Power iteration with two-sided bounds for Rydberg atoms with blockade on an open chain of four sites

The bonds ⟨ij⟩ are 1–2, 2–3, 3–4. Each atom is 0 or 1 (excited, at energy δ), and bonded atoms are never both excited. Each allowed flip has amplitude −g. Enclose the lowest eigenvalue E₀ for
  (a) g = 3; δ = 4
  (b) g = 1; δ = −1
  (c) g = 3; δ = 2
  (d) g = 1 on sites 1, 4 and 3 elsewhere; δ = −1 on sites 1, 4 and 4 elsewhere

Bounds are rounded outwards (lower ones down, upper ones up). Percentages come from the rounded numbers as printed.

(a) No off-diagonal element is positive, so by Perron–Frobenius some ground state is nonnegative and has every symmetry. Up to the site permutation (1 4)(2 3), the amplitudes (with their weights) are ψ₁ on 0000 (1), ψ₂ on 1000 (2), ψ₃ on 0100 (2), ψ₄ on 1010 (2), ψ₅ on 1001 (1). The weight w counts the configurations that share an amplitude. H is symmetric for the squared norm Σ wψ², and ⟨H⟩ = Σ wψ(Hψ)/Σ wψ². On the amplitudes, H acts as
  (Hψ)₁ = −6ψ₂ − 6ψ₃
  (Hψ)₂ = −3ψ₁ + 4ψ₂ − 3ψ₄ − 3ψ₅
  (Hψ)₃ = −3ψ₁ + 4ψ₃ − 3ψ₄
  (Hψ)₄ = −3ψ₂ − 3ψ₃ + 8ψ₄
  (Hψ)₅ = −6ψ₂ + 8ψ₅

For any positive ψ, E₀ lies between the least and the greatest ratio Hψ/ψ (Collatz–Wielandt), taken entry by entry. A well-chosen constant minus H amplifies the ground state. Apply 8 − H repeatedly, removing common factors. Each row gives valid bounds, rounded outwards, with the first entry that sets each, and the best are kept:
ψ | Hψ | least ratio | greatest ratio
(1, 1, 1, 1, 1) | (−12, −5, −2, 2, 2) | −12.0000 (ψ₁) | 2.0000 (ψ₄)
(20, 13, 10, 6, 6) | (−138, −44, −38, −21, −30) | −6.9000 (ψ₁) | −3.3846 (ψ₂)
(298, 148, 118, 69, 78) | (−1596, −743, −629, −246, −264) | −5.3558 (ψ₁) | −3.3846 (ψ₅)
The last ψ has ⟨H⟩ = −898520/176066 ≤ −5.1033.

Hence −5.3558 ≤ E₀ ≤ −5.1033, a gap of 4.9% of the trial energy's depth below the best unsymmetrized configuration (at 0). Numerically (uncertified) E₀ ≈ −5.1298, so the lower bound has 90% of the slack.

(b) Now
  (Hψ)₁ = −2ψ₂ − 2ψ₃
  (Hψ)₂ = −ψ₁ − ψ₂ − ψ₄ − ψ₅
  (Hψ)₃ = −ψ₁ − ψ₃ − ψ₄
  (Hψ)₄ = −ψ₂ − ψ₃ − 2ψ₄
  (Hψ)₅ = −2ψ₂ − 2ψ₅

Apply −H repeatedly:
ψ | Hψ | least ratio | greatest ratio
(1, 1, 1, 1, 1) | (−4, −4, −3, −4, −4) | −4.0000 (ψ₁) | −3.0000 (ψ₃)
(4, 4, 3, 4, 4) | (−14, −16, −11, −15, −16) | −4.0000 (ψ₂) | −3.5000 (ψ₁)
(14, 16, 11, 15, 16) | (−54, −61, −40, −57, −64) | −4.0000 (ψ₅) | −3.6363 (ψ₃)
(54, 61, 40, 57, 64) | (−202, −236, −151, −215, −250) | −3.9063 (ψ₅) | −3.7407 (ψ₁)
(202, 236, 151, 215, 250) | (−774, −903, −568, −817, −972) | −3.8880 (ψ₅) | −3.7615 (ψ₃)
The last ψ has ⟨H⟩ = −1348410/352748 ≤ −3.8225.

Hence −3.888 ≤ E₀ ≤ −3.8225, a gap of 3.6% of the trial energy's depth below the best unsymmetrized configuration (at −2). Numerically E₀ ≈ −3.8235, so the lower bound has 98% of the slack.

(c) Now
  (Hψ)₁ = −6ψ₂ − 6ψ₃
  (Hψ)₂ = −3ψ₁ + 2ψ₂ − 3ψ₄ − 3ψ₅
  (Hψ)₃ = −3ψ₁ + 2ψ₃ − 3ψ₄
  (Hψ)₄ = −3ψ₂ − 3ψ₃ + 4ψ₄
  (Hψ)₅ = −6ψ₂ + 4ψ₅

Apply 5 − H repeatedly:
ψ | Hψ | least ratio | greatest ratio
(1, 1, 1, 1, 1) | (−12, −7, −4, −2, −2) | −12.0000 (ψ₁) | −2.0000 (ψ₄)
(17, 12, 9, 7, 7) | (−126, −69, −54, −35, −44) | −7.4118 (ψ₁) | −5.0000 (ψ₄)
(211, 129, 99, 70, 79) | (−1368, −822, −645, −404, −458) | −6.5152 (ψ₃) | −5.7714 (ψ₄)
The last ψ has ⟨H⟩ = −721176/113446 ≤ −6.3569.

Hence −6.5152 ≤ E₀ ≤ −6.3569, a gap of 2.5% of the trial energy's depth below the best unsymmetrized configuration (at 0). Numerically E₀ ≈ −6.3634, so the lower bound has 96% of the slack.

(d) Now
  (Hψ)₁ = −2ψ₂ − 6ψ₃
  (Hψ)₂ = −ψ₁ − ψ₂ − 3ψ₄ − ψ₅
  (Hψ)₃ = −3ψ₁ + 4ψ₃ − ψ₄
  (Hψ)₄ = −3ψ₂ − ψ₃ + 3ψ₄
  (Hψ)₅ = −2ψ₂ − 2ψ₅

Apply 5 − H repeatedly:
ψ | Hψ | least ratio | greatest ratio
(1, 1, 1, 1, 1) | (−8, −6, 0, −1, −4) | −8.0000 (ψ₁) | 0.0000 (ψ₃)
(13, 11, 5, 6, 9) | (−52, −51, −25, −20, −40) | −5.0000 (ψ₃) | −3.3333 (ψ₄)
(117, 106, 50, 50, 85) | (−512, −458, −201, −218, −382) | −4.4942 (ψ₅) | −4.0200 (ψ₃)
The last ψ has ⟨H⟩ = (−59904 − 97096 − 20100 − 21800 − 32470)/(13689 + 22472 + 5000 + 5000 + 7225) ≤ −4.3339.

Hence −4.4942 ≤ E₀ ≤ −4.3339, a gap of 6.9% of the trial energy's depth below the best unsymmetrized configuration (at −2). Numerically E₀ ≈ −4.3369, so the lower bound has 98% of the slack.